Closed-form bounds for a C₁₃H₁₃ radical with one hexagon in the Hubbard model

The molecule is C₁₃H₁₃, with the SMILES [CH2]C(=C)C=CC=C1C=CC(=C)C=C1. Its 13 carbons, numbered in that order, have one π orbital each, and the 13 bonds are 1–2–3, 4–5–…–11, 12–13, 2–4, 7–13 and 10–12. The Hamiltonian is H = −t Σ hᵢⱼ + U Σ nᵢ↑nᵢ↓, where hᵢⱼ = Σσ (c†ᵢσ cⱼσ + h.c.) hops along a bond. Here t = 1 and U = 4, so energies are in units of t.

We bracket E₀, the lowest energy of this finite lattice model with 13 π electrons, from the bond graph and its spectrum. Working figures are rounded, while bounds come from interval arithmetic.

Bounds are rounded outwards (lower ones down, upper ones up), and working figures to the nearest. Gaps and percentages come from the printed bounds, and a percentage after “at least” is rounded down.

The graph is bipartite, with the seven atoms 1, 3, 4, 6, 8, 10 and 13 on one sublattice and six on the other, so by Lieb's theorem the ground state has spin 1/2. Its adjacency matrix A has one zero eigenvalue, and the others are ±x, where y = x² solves y⁶ − 13y⁵ + 62y⁴ − 134y³ + 131y² − 49y + 2 = 0. So x = 2.2101, 1.9065, 1.5602, 1 (twice) and 0.2151. Dropping the repulsion gives E₀ ≥ −2Σx ≥ −15.784.

At half filling the repulsion equals 2Σ(nᵢ − 1)². Shared equally among each atom's bonds, it leaves 13 dimers, whose lowest states are singlets at w/2 − √(w²/4 + 4), with w the mean of 4/degree over the two ends.

degrees | bonds | w | energy ≥
1 and 3 | 3 | 8/3 | −1.0704
2 and 2 | 4 | 2 | −1.2361
2 and 3 | 6 | 5/3 | −1.3334

These add up to −16.1560, worse than dropping the repulsion. Give each atom all of its repulsion and half of each hop. Its d neighbours act as one orbital with hopping √d/2, so that star's lowest energy is 1 − √(1 + d). With three of degree 1, seven of degree 2 and three of degree 3, E₀ ≥ −3×0.4143 − 7×0.7321 − 3×1.0000 = −9.3676.

Langer and Mattis's bound splits H − 13 by spin, into two copies of Tσ + Σsᵢ(nᵢσ − ½), where Tσ is one spin's hopping and sᵢ = 2nᵢ,−σ − 1 = ±1 is conserved. With s the diagonal matrix of those signs, each is at least −½tr√(A² + 1 − (As + sA)). Changing sign on one sublattice reverses only the last term, so by concavity it can be dropped:
E₀ ≥ 13 − tr√(A² + 1) ≈ 13 − 2(2.4258 + 2.1528 + 1.8532 + 2×1.4142 + 1.0229) − 1 = −8.5662, and the certified bound is E₀ ≥ −8.567.

For upper bounds, let the two spins fill the negative levels of −A with opposite staggered potentials ±Δ. At Δ = 1.6, with ω = √(x² + Δ²), each eigenvalue ±x contributes −x²/ω to the hopping energy and Δ/ω to the total staggered moment.

x | eigenvalues | ω | x²/ω | Δ/ω
2.2101 | 2 | 2.7285 | 1.7902 | 0.5864
1.9065 | 2 | 2.4889 | 1.4604 | 0.6429
1.5602 | 2 | 2.2348 | 1.0892 | 0.7159
1.0000 | 4 | 1.8868 | 0.5300 | 0.8480
0.2151 | 2 | 1.6144 | 0.0287 | 0.9911
0.0000 | 1 | 1.6000 | 0.0000 | 1.0000

The hopping energy is −10.8570, and the moment per atom is m = 0.78958. Each atom's double occupancy is (1 − mᵢ²)/4, and uneven moments only lower the total, so this spin-density wave's repulsion is at most 13(1 − m²) ≈ 4.8953, and E₀ ≤ −5.961. A self-consistent unrestricted determinant reaches −6.025, with |n↑ − n↓| = 0.89 (1, 3, 11), 0.78 (4, 6), 0.77 (5, 8, 9, 12, 13) and 0.67 (2, 7, 10) on the atoms in brackets.

A product of singlets puts the six-electron ground state on the hexagon {7, 8, 9, 10, 12, 13} (at most −3.6687) and the two-electron one on 2–4 and 5–6 (2 − √8 = −0.8284 each), and leaves one electron on each of atoms 1, 3 and 11. The other five bonds average to zero, so E₀ ≤ −5.325.

With the unrestricted determinant, −8.567 ≤ E₀ ≤ −6.025, a gap of 42% of that state's binding energy from separate atoms. A matrix-product state of bond dimension 200 reaches −7.270, so at least 48% of that gap is on the upper side. Redoing the closed-form constructions at other U gives:

U | E₀ ≥ | ≤ spin-density wave | ≤ product of singlets | gap to the best of these
0.5 | −14.408 | −14.170 | −10.806 | 1.7%
1 | −13.238 | −12.584 | −9.724 | 5.2%
2 | −11.312 | −9.690 | −7.881 | 17%
8 | −5.529 | −3.177 | −2.992 | 74%
16 | −3.094 | −1.615 | −1.552 | 92%